Quantum Max Cut on a graph with 8 vertices and 14 edges, with weights

On 8 qubits, hᵢⱼ = (1 − SWAPᵢⱼ)/2 projects on a singlet. Bound the top eigenvalue λ of Σ w hᵢⱼ over the 14 edges:
w = 3 on 1–6, 2–8, 3–7, 4–5
w = 2 on 1–2, 1–4, 2–3, 3–4
w = 1 on 5–6, 5–7, 5–8, 6–7, 6–8, 7–8

Bounds are rounded outwards (lower ones down, upper ones up). Percentages come from the printed bounds, and the share of λ that the matching achieves is rounded down.

Any state's score bounds λ from below. A maximum cut, {1,3,5,8} | {2,4,6,7}, misses 5–8, 6–7, and scores 24/2 as a product state. Singlets on the matching 1–6, 2–8, 3–7, 4–5 leave 1/4 on the other edges, and score 12 + 14/4 = 15.5.

From above, a star of d edges has Σh ≤ (d+1)/2, so the positive parts of 2⟨h⟩ − 1 form a fractional matching. Its dual, yᵢ + yⱼ ≥ w with y = 3 on {1}, 2 on {2,3,4} and 1 on {5,7,8} (0 elsewhere), gives λ ≤ (26 + 12)/2 = 19.

Squares of Hermitian operators are nonnegative, and expand by h² = h and {hᵢⱼ, hᵢₖ} = (hᵢⱼ + hᵢₖ − hⱼₖ)/2. Images are under the 8 symmetries generated by (1 4)(2 3)(5 6)(7 8) and (1 3)(6 7).
  (10 − 3(h₁₂ + h₁₄) − 8h₁₆)² = 100 − 34.5(h₁₂ + h₁₄) − 72h₁₆ − 4.5h₂₄ − 12(h₂₆ + h₄₆), weight 1, 4 images
  (7 − 5h₁₆ − 2(h₅₆ + h₆₇ + h₆₈))² = 49 − 30h₁₆ − 15(h₅₆ + h₆₇ + h₆₈) − 5(h₁₅ + h₁₇ + h₁₈) − 2(h₅₇ + h₅₈ + h₇₈), weight 1, 4 images
The weighted sum is ≥ 0, with constant 4×100 + 4×49 = 596. Dropping non-edges, each coefficient of −h should reach 34w:
  1–2, 1–4, 2–3, 3–4: 2×34.5 = 69
  1–6, 2–8, 3–7, 4–5: 72 + 30 = 102
  5–6, 5–7, 6–8, 7–8: 2×15 + 2×2 = 34
  5–8, 6–7: 2×2 + 2×15 = 34
So λ ≤ 596/34 < 17.5295.

Diagonalization certifies 16.69692 ≤ λ ≤ 16.69693. Measured from the lower end, the stars are 14% off and these squares 5.0%. At level k of a hierarchy, a semidefinite program finds the best sum of squares of degree-k polynomials in Paulis or swaps:
  Pauli level 1 (7 moments): λ ≤ 23.0001, 38% off
  swap level 1 (45 moments): λ ≤ 16.7349, 0.23% off
  Pauli level 2 (45 moments): λ ≤ 16.7076, 0.064% off
  swap level 1 plus products of two edges (119 moments, 0.1 s): λ ≤ 16.69693, <0.001% off

Uncertified ⟨h⟩ at swap level 1 (in brackets, the top eigenstate), for one edge of each symmetry class: 0.47 (0.46) on 1–2, 0.89 (0.90) on 1–6, 0.47 (0.46) on 5–6, 0.17 (0.18) on 5–8.

Total spin 4 scores 0. For each lower total spin S, the top eigenvalue, and its bound from swap level 1 with ⟨hS²⟩ = S(S+1)⟨h⟩ imposed:
  S = 3, irrep [7,1], dimension 8 − 1 = 7: x/2 ≈ 6.303, where x² − 18x + 68 = 0; bound 6.303
  S = 2, irrep [6,2], dimension 28 − 8 = 20: 11.304; bound 11.676
  S = 1, irrep [5,3], dimension 56 − 28 = 28: 14.556; bound 15.139
  S = 0, irrep [4,4], dimension 70 − 56 = 14: 16.697; bound 16.735
Only S = 0 has a bound reaching λ.

By the printed squares alone, the matching achieves 15.5/17.5295 ≥ 88.4% of λ.